Choosing moments to bound the energy of a wheel with 6 spokes in the attractive Hubbard model

The seven sites have one orbital each, and the 12 bonds are 1–2–…–7, 1–6, 1–7, 2–7, 3–7, 4–7 and 5–7. The Hamiltonian is H = −t Σ hᵢⱼ + Σ εᵢnᵢ + U Σ nᵢ↑nᵢ↓, where hᵢⱼ = Σσ (c†ᵢσ cⱼσ + h.c.) hops along a bond. Here t = 1 and U = −2, so energies are in units of t. The site energy εᵢ is −3 on site 7, and 0 elsewhere.

E₀ is the lowest energy of this finite lattice model with five electrons. Which of 12 families of constraints raise a lower bound on it most?

Bounds are rounded outwards (lower ones down, upper ones up, after a tiny safety margin that can shift even round values), and in the table of candidates, shares between 1.5% and 2% are rounded down. Unless stated otherwise, gaps and percentages come from the printed numbers.

The one-electron levels are −5, −1 (twice), 0, 1 (twice) and 2, so five free electrons leave an open shell, with three in the two orbitals at −1, at a total of −13.00. With the interaction, the best determinant found gives E₀ ≤ −14.902, and a Lanczos vector of spin 1/2 over 735 determinants gives E₀ ≤ −15.197. Their difference, 0.295, serves as the correlation energy.

A ground state chosen with total Sᶻ = ½ makes the matrix ⟨A†B⟩ positive semidefinite for A, B in any list of operators, and has ⟨A†(Σnᵢ − 5)⟩ = ⟨A†(Sᶻ − ½)⟩ = 0, so the least ⟨H⟩ under these conditions is a lower bound. The first list has 1, cᵢσ, nᵢ, nᵢ↑nᵢ↓, cᵢ↑cᵢ↓, the spins Sᵢ and their adjoints. Operators that lead to an impossible sector are set to annihilate the state. Averaging over the 12 permutations of the sites that preserve H leaves 49 unknown moments, and the bound is −17.001, which up to rounding is the free value plus U for two pairs. No state has the optimal moments found. They make site 7 empty, single and double with probabilities p₀ = 0.400, p₁ = 0.000 and p₂ = 0.600, for which Cauchy–Schwarz limits √(⟨h₁₇⟩² + ⟨h₂₇⟩² + ⟨h₃₇⟩² + ⟨h₄₇⟩² + ⟨h₅₇⟩² + ⟨h₆₇⟩²) to √(8p₁)(√p₀ + √p₂) = 0.00, yet they have √(0.800² + 0.800² + 0.800² + 0.800² + 0.800² + 0.800²) = 1.96.

At site 1 the equations of motion are
  [c₁↑, H] = −c₂↑ − c₆↑ − c₇↑ − 2n₁↓c₁↑,
  [n₁↓c₁↑, H] = −2n₁↓c₁↑ − (n₁↓c₂↑ − S⁻₁c₂↓ + c†₂↓c₁↑c₁↓) − (n₁↓c₆↑ − S⁻₁c₆↓ + c†₆↓c₁↑c₁↓) − (n₁↓c₇↑ − S⁻₁c₇↓ + c†₇↓c₁↑c₁↓).
They suggest some of these 12 candidates, each taken together with adjoints, spin-rotated images and i ↔ j:
- Hubbard operators: nᵢ↓cᵢ↑ on the 7 sites
- spin-flip hops: c†ᵢ↑cⱼ↓ on the 12 bonds
- singlet pairs: cᵢ↑cⱼ↓ − cᵢ↓cⱼ↑ on the 12 bonds
- spin-dressed electrons: Sᶻᵢcⱼ↑ + S⁻ᵢcⱼ↓ on the 12 bonds
- charge-dressed electrons: nᵢcⱼ↑ on the 12 bonds
- pair-dressed holes: c†ⱼ↓cᵢ↑cᵢ↓ on the 12 bonds
- exchange operators: Sᵢ·Sⱼ on the 12 bonds
- assisted hops: Σσ (nᵢ,−σ − ½)c†ᵢσ cⱼσ on the 12 bonds
- distant spin dressings: Sᶻᵢcₖ↑ + S⁻ᵢcₖ↓ on the 9 pairs i, k two bonds apart
- distant charge dressings: nᵢcₖ↑ on the 9 pairs i, k two bonds apart
- two-site density matrices: ρ ⪰ 0 on the 12 bonds
- three-site density matrices: ρ ⪰ 0 on the 21 connected triples

Each round tries every candidate left. The table gives the share of the remaining gap that it closes, and the best is kept. A row ends when its family is kept. We stop after six rounds. Figures for sets whose bounds aren't printed use unrounded values.

candidate | round 1 | round 2 | round 3 | round 4 | round 5 | round 6
Hubbard operators | 66% | 51%
spin-flip hops | 36% | 26% | 23% | 17% | 10% | 2%
singlet pairs | 3% | 2% | 11% | 2% | 0.3% | <0.1%
spin-dressed electrons | 29% | 15% | 23% | 30% | 42%
charge-dressed electrons | 19% | 18% | 28%
pair-dressed holes | 0% | 20% | 28% | 40%
exchange operators | 0% | 0% | 0% | 1% | 3% | 0.3%
assisted hops | 22% | 10% | 5% | 1.5% | 1% | 0.2%
distant spin dressings | <0.1% | 1% | 8% | 11% | 18% | 19%
distant charge dressings | 0% | 0.4% | 8% | 17% | 27% | 30%
two-site density matrices | 28% | 0% | 0% | 0% | 0% | 0%
three-site density matrices | 68%

round | added | moments | largest block | seconds for the kept set | E₀ ≥ | gap/correlation energy
1 | three-site density matrices | 451 | 9 | 0.4 | −15.770 | 194%
2 | Hubbard operators | 451 | 9 | 0.5 | −15.476 | 95%
3 | charge-dressed electrons | 485 | 12 | 0.5 | −15.397 | 68%
4 | pair-dressed holes | 559 | 19 | 0.9 | −15.318 | 41%
5 | spin-dressed electrons | 677 | 26 | 1.6 | −15.267 | 24%
6 | distant charge dressings | 781 | 29 | 2.4 | −15.246 | 17%

The pair-dressed holes work together with the three-site density matrices: they raise the bound by under 0.001 in round 1, but by 0.112 in round 2. Once the three-site density matrices are in, the gain from Hubbard operators falls from 1.195 to 0.294. Leaving one family out of the final set multiplies its gap by 2.3 (three-site density matrices), 2.7 (Hubbard operators), 2.3 (charge-dressed electrons), 2.3 (pair-dressed holes), 1.80 (spin-dressed electrons) and 1.43 (distant charge dressings).

Here are some uncertified moments of the optima found, beside the symmetry-averaged trial state's.

moment | round 1 | round 2 | round 6 | trial state
⟨n₁⟩ | 0.609 | 0.600 | 0.606 | 0.608
⟨n₇⟩ | 1.347 | 1.398 | 1.363 | 1.354
⟨n₁↑n₁↓⟩ | 0.161 | 0.156 | 0.142 | 0.134
⟨n₇↑n₇↓⟩ | 0.556 | 0.524 | 0.492 | 0.484
⟨h₁₂⟩ | 0.760 | 0.722 | 0.693 | 0.692
⟨h₁₇⟩ | 0.688 | 0.671 | 0.719 | 0.734
⟨S₁·S₂⟩ | −0.043 | −0.044 | −0.035 | −0.035
⟨S₁·S₇⟩ | −0.023 | −0.021 | −0.041 | −0.045

The mean occupations per one-electron orbital, each rounded on its own, are:

level | round 1 | round 2 | round 6 | trial state
−5.000 | 1.998 | 1.988 | 1.979 | 1.979
−1.000 | 1.370 | 1.341 | 1.394 | 1.419
0.000 | 0.260 | 0.270 | 0.131 | 0.090
1.000 | 0.000 | 0.024 | 0.040 | 0.035
2.000 | 0.001 | 0.012 | 0.023 | 0.023

With the multipliers checked in interval arithmetic, the families kept give −15.246 ≤ E₀ ≤ −15.197. For other values of U, here is the bracket with the first list and Hubbard operators, and the share of it that one more family closes.

U | −8 | 1 | 2 | 4 | 8 | 16
E₀ ≤ | −25.383 | −12.156 | −11.449 | −10.372 | −9.139 | −8.184
E₀ ≥ | −26.676 | −12.288 | −11.795 | −11.144 | −10.354 | −9.574
spin-flip hops | 20% | 0% | 0% | 0% | 0% | 0%
singlet pairs | 0.4% | 0% | 0% | 1% | 3% | 3%
spin-dressed electrons | 25% | 40% | 41% | 49% | 52% | 51%
charge-dressed electrons | 50% | 17% | 12% | 16% | 20% | 21%
pair-dressed holes | 38% | 7% | 7% | 8% | 7% | 6%
exchange operators | 0% | 0% | 0% | 0% | 0% | 0%
assisted hops | 9% | 0% | 0% | 0.3% | 7% | 17%
distant spin dressings | 5% | 23% | 18% | 18% | 16% | 14%
distant charge dressings | 9% | 1% | 1% | 3% | 5% | 5%
two-site density matrices | 36% | 1% | 3% | 10% | 13% | 15%
three-site density matrices | 74% | 34% | 31% | 32% | 36% | 40%